Ground state of 15 particles with the Yukawa repulsion exp(−2r)/r on a cone

15 identical classical particles lie on the cone z = 2ρ, ρ ≤ 1 (ρ is the distance from the z axis). Each of the 105 pairs adds v = exp(−2r)/r, with r the straight-line distance. Enclose the lowest energy E₀ over all configurations.

Bounds, including the cost of any other n, are rounded outwards (lower ones down, upper ones up). Gaps come from the printed bounds, and shares of the gap are rounded so that they add up.

The tangent in r² at r = 1.83 gives v ≥ 0.046824 − 0.0097833r² (rounded outwards). All points lie in a ball of squared radius 1.5625, so Σ_pairs r² ≤ 351.5625, and E₀ ≥ 1.47. A regular 15-gon at ρ = 1 has the distances 0.416, 0.813, 1.176, 1.486, 1.732, 1.902, 1.989. Unrounded, they give v = 1.05, 0.242, 0.0810, 0.0344, 0.0181, 0.0117, 0.00941, so E₀ ≤ 21.7.

The best of 600 numerical descents (point group Cs), with its particles grouped by place on the meridian, and with distances and energies from the unrounded positions:
particles | ρ | z | azimuths φ (°) | nearest r | Σv within
1 | 0 | 0 | – | 0.632 | 0
1 | 0.283 | 0.566 | 180 | 0.632 | 0
4 | 0.56 to 0.63 | 1.12 to 1.25 | 44 132 228 316 | 0.78 to 0.83 | 1.0418
9 | 1 | 2 | 0 39 79 119 160 200 241 281 321 | 0.68 | 4.1387
Pairs between rows add 0.4464 (1 with 2), 0.2167 (1 with 3), 0.0460 (1 with 4), 0.7422 (2 with 3), 0.1547 (2 with 4), 2.4031 (3 with 4). The total, verified and rounded up, gives E₀ ≤ 9.1896.

Let K(x, x′) = Σ_m K_m(s, s′) cos m(φ − φ′), s being the place on the meridian. If each K_m is a positive semidefinite form in a few functions of s, then Σ_ij K, with i = j included, is a sum of squares. Subtracting it and sharing the one-body terms among the pairs gives E₀ ≥ 105 min [v − 2K(x, x′) + W(x) + W(x′)] with W = −K(x, x)/14. With functions adapted to the trial configuration above, a semidefinite program picks K at sampled positions, and the minimum is then bounded rigorously on small cells that cover all positions. Its dual, the relaxed optimum, is a pair distribution that no configuration need have. The table gives its (uncertified) particle count and mean z in zones cut midway between the rows above. Gaps are relative to 15a|v′(a)| = 13.3, with a = 0.682 the median nearest distance.
functions for m = 0, 1, … | relaxed optimum | lower bound | gap | seconds
4 2 1 | 1.72 at ≈0, 0.03 at 0.62, 2.42 at 1.02, 10.83 at 2 | 5.47 | 28% | 4.3
5 3 2 1 1 | 1.12 at ≈0, 1.11 at 0.71, 3.07 at 1.14, 9.7 at 1.99 | 8.02 | 8.8% | 4.1
7 5 3 3 2 1 1 | 0.99 at ≈0, 1.16 at 0.6, 3.96 at 1.2, 8.89 at 2 | 9.012 | 1.3% | 6.2
10 7 6 5 4 3 3 2 1 1 | 1 at ≈0, 1.45 at 0.62, 3.95 at 1.24, 8.6 at 2 | 9.1450 | 0.34% | 6.4
13 11 9 8 7 6 5 4 4 3 2 1 1 1 | 1 at ≈0, 1.41 at 0.62, 3.97 at 1.24, 8.62 at 2 | 9.1513 | 0.29% | 14

A harmonic costs nothing on a thin ring where its own sum vanishes. On the trial's largest row, the unrounded angles give Σ_ij cos m(φ − φ′) = 0.004, 9×10⁻⁵, 0.001, 0.004, 0.01, 0.005, 0.0002, 0.28, 80.23, 0.44, 0.01, 0.02, 0.04 for m = 1 to 13. Of the best kernel's gap of 0.0383 (with shares from unrounded values), 41% is the trial's Σ_ij K, led by m = 0 (26%), m = 4 (8%) and m = 1 (3%). Passing from sampled positions to whole cells loses 18%, and the rest is pairs above the minimum.

The number n of particles with z < 1.625 is 6 in the trial and 6.38 in the best kernel's relaxed optimum. Once n is fixed, pairs with two, one or no particles there can have separate minima. For n = 6 a new kernel gives 15 × 0.0597776 + 54 × 0.0913394 + 36 × 0.093135 ≥ 9.1818. One more kernel is made for n = 0 to 5 together and one for n = 7 to 15 together (49 s in all), and each n takes the best bound from any kernel, the earlier ones included:
n | E, at least
0 to 3 | 10.2935
4 | 9.9324
5 | 9.5219
6 | 9.1818
7 | 9.2124
8 | 9.4096
9 to 15 | 9.5945
Every ground state thus has n = 6, and any other n costs at least 0.022 more. In all, 9.1818 ≤ E₀ ≤ 9.1896, a gap of 0.059% against the tangent's 58%.